The order of the low levels of two electrons on charges 3/2, 3/2, 3/2, 3/2 and 1 (trigonal bipyramid, R = 1.5 bohr)

Two electrons move in the continuum around fixed point charges: X(1) and X(2) are the poles of a trigonal bipyramid with every edge R, and X(3), X(4) and X(5) go round its equator, where R = 1.5. In atomic units Ĥ = h₁ + h₂ + 1/r₁₂, with h = −∇²/2 − (3/2)/r_X(1) − (3/2)/r_X(2) − (3/2)/r_X(3) − (3/2)/r_X(4) − 1/r_X(5). Energies omit the Coulomb energy among the centres, 4·(3/2)/1.5 + 5·(9/4)/1.5 + (9/4)/2.449 ≈ 12.419. The point group is C2v, with X(1) at (0, 1.22, 0.06), X(3) at (0.75, 0, −0.37) and X(5) at (0, 0, 0.93) and the others placed by symmetry. Levels are numbered 1¹A₁, 2¹A₁, … in each sector. How much of their order can be proved?

Bounds are rounded outwards (lower ones down, upper ones up). Gaps come from the printed numbers.

The states of h below −1.31 are counted by the eigenvalues above 1 of its Birman–Schwinger kernel. Expanding that in 1425 Sturmians, with a bound on the rest, shows that eigenvalue number 27 is at most 0.96, so there are only 26: 11×a₁ + 6×b₂ + 6×b₁ + 3×a₂. Gaussian orbitals |i⟩ approximate those, and 2×b₂ + 2×a₁ + a₂ + b₁ more allow for correlation. Bounds on their residuals prove h ≥ Σ eᵢ|i⟩⟨i| − 1.31(1 − P), where P projects on all 32. These are the main ones used below, with their radius about the centre of charge, their mean inverse distance from each kind of centre (which shows where they sit) and their e:

orbital | √⟨r²⟩ | ⟨1/r_X(1)⟩ | ⟨1/r_X(3)⟩ | ⟨1/r_X(5)⟩ | e
1a₁ | 1.01 | 0.83 | 1.11 | 0.89 | −5.418
1b₂ | 1.38 | 1.13 | 0.71 | 0.69 | −4.216
1b₁ | 1.25 | 0.64 | 1.25 | 0.67 | −4.022
2a₁ | 1.35 | 0.69 | 0.85 | 1.11 | −3.721
3a₁ | 1.6 | 1.01 | 0.69 | 0.80 | −3.232
4a₁ | 2.1 | 0.53 | 0.61 | 0.58 | −2.565

Without repulsion a configuration has its bare energy, the sum of its e. A state with an electron outside P is only known to lie above −5.418 − 1.31 = −6.728, a ceiling on every bound from these orbitals. Bazley's projection restores part of the repulsion: by Cauchy–Schwarz, 1/r₁₂ is at least the operator that is (Q r₁₂ Q)⁻¹ on a set Q of configurations and 0 elsewhere, so that replacement lowers every level. Here Q holds all 1024 products, and the true Ĥ in the same space gives upper bounds (26 s). Each gap is relative to the level's distance below the one-electron ion at −5.416.

level | leading configuration (uncertified) | its bare energy | lower | upper | gap
1¹A₁ | (1a₁)² 97% | −5.418 − 5.418 = −10.836 | −9.976 | −9.926 | 1.1%
1³B₂ | 1a₁ 1b₂ 99% | −5.418 − 4.216 = −9.634 | −9.046 | −9.025 | 0.58%
1³B₁ | 1a₁ 1b₁ 99% | −5.418 − 4.022 = −9.440 | −8.812 | −8.788 | 0.71%
1¹B₂ | 1a₁ 1b₂ 97% | −5.418 − 4.216 = −9.634 | −8.811 | −8.738 | 2.2%
1¹B₁ | 1a₁ 1b₁ 96% | −5.418 − 4.022 = −9.440 | −8.555 | −8.461 | 3.1%
1³A₁ | 1a₁ 2a₁ 99% | −5.418 − 3.721 = −9.139 | −8.525 | −8.498 | 0.88%
2¹A₁ | 1a₁ 2a₁ 93% | −5.418 − 3.721 = −9.139 | −8.360 | −8.285 | 2.6%
2³A₁ | 1a₁ 3a₁ 99% | −5.418 − 3.232 = −8.650 | −8.058 | −8.022 | 1.4%
3¹A₁ | 1a₁ 3a₁ 72% | −5.418 − 3.232 = −8.650 | −8.052 | −8.008 | 1.7%
4¹A₁ | (1b₂)² 67% | −4.216 − 4.216 = −8.432 | −7.644 | −7.537 | 5.0%
1¹A₂ | 1b₂ 1b₁ 87% | −4.216 − 4.022 = −8.238 | −7.641 | −7.615 | 1.2%
1³A₂ | 1b₂ 1b₁ 99% | −4.216 − 4.022 = −8.238 | −7.634 | −7.606 | 1.3%
3³A₁ | 1a₁ 4a₁ 98% | −5.418 − 2.565 = −7.983 | −7.487 | −7.467 | 0.98%
5¹A₁ | 1a₁ 4a₁ 81% | −5.418 − 2.565 = −7.983 | −7.444 | −7.385 | 3.0%
2¹B₂ | 1b₂ 2a₁ 54% | −4.216 − 3.721 = −7.937 | −7.385 | −7.365 | 1.0%
2³B₂ | 1b₂ 2a₁ 95% | −4.216 − 3.721 = −7.937 | −7.364 | −7.337 | 1.4%

The same calculation puts every other level at −7.332 or above, so exactly 9·1 + 7·3 = 30 states lie lower, counting each level's spin and spatial degeneracy. The proved order is 1¹A₁ < 1³B₂ < {1³B₁, 1¹B₂} < {1¹B₁, 1³A₁} < 2¹A₁ < {2³A₁, 3¹A₁} < {4¹A₁, 1¹A₂, 1³A₂} < 3³A₁ < {5¹A₁, 2¹B₂} < 2³B₂, with overlapping enclosures in braces.

Separate Temple–Lehmann bounds with correlated Gaussians narrow 1¹A₁ to [−9.9330304, −9.9330094], 1³B₂ to [−9.0274528, −9.0274361] and 1³B₁ to [−8.7907963, −8.7907663].

Where one configuration makes up at least half of both a triplet and a singlet of the same symmetry, the best of these enclosures test Hund's rule. The means are those of the pure configuration in each spin:

configuration | levels | ⟨r₁₂⟩ | ⟨1/r₁₂⟩ | singlet − triplet | lower level
1a₁ 1b₂ | 1³B₂, 1¹B₂ | 1.83, 1.34 | 0.619, 0.957 | [0.2164361, 0.2894528] | triplet
1a₁ 1b₁ | 1³B₁, 1¹B₁ | 1.71, 1.24 | 0.664, 1.06 | [0.2357663, 0.3297963] | triplet
1a₁ 2a₁ | 1³A₁, 2¹A₁ | 1.74, 1.41 | 0.653, 0.930 | [0.138, 0.240] | triplet
1a₁ 3a₁ | 2³A₁, 3¹A₁ | 1.79, 1.70 | 0.636, 0.801 | [−0.030, 0.050] | undecided
1b₂ 1b₁ | 1³A₂, 1¹A₂ | 1.77, 1.74 | 0.642, 0.697 | [−0.035, 0.019] | undecided
1a₁ 4a₁ | 3³A₁, 5¹A₁ | 2.17, 2.11 | 0.535, 0.651 | [0.023, 0.102] | triplet
1b₂ 2a₁ | 2³B₂, 2¹B₂ | 1.86, 1.74 | 0.614, 0.727 | [−0.048, −0.001] | singlet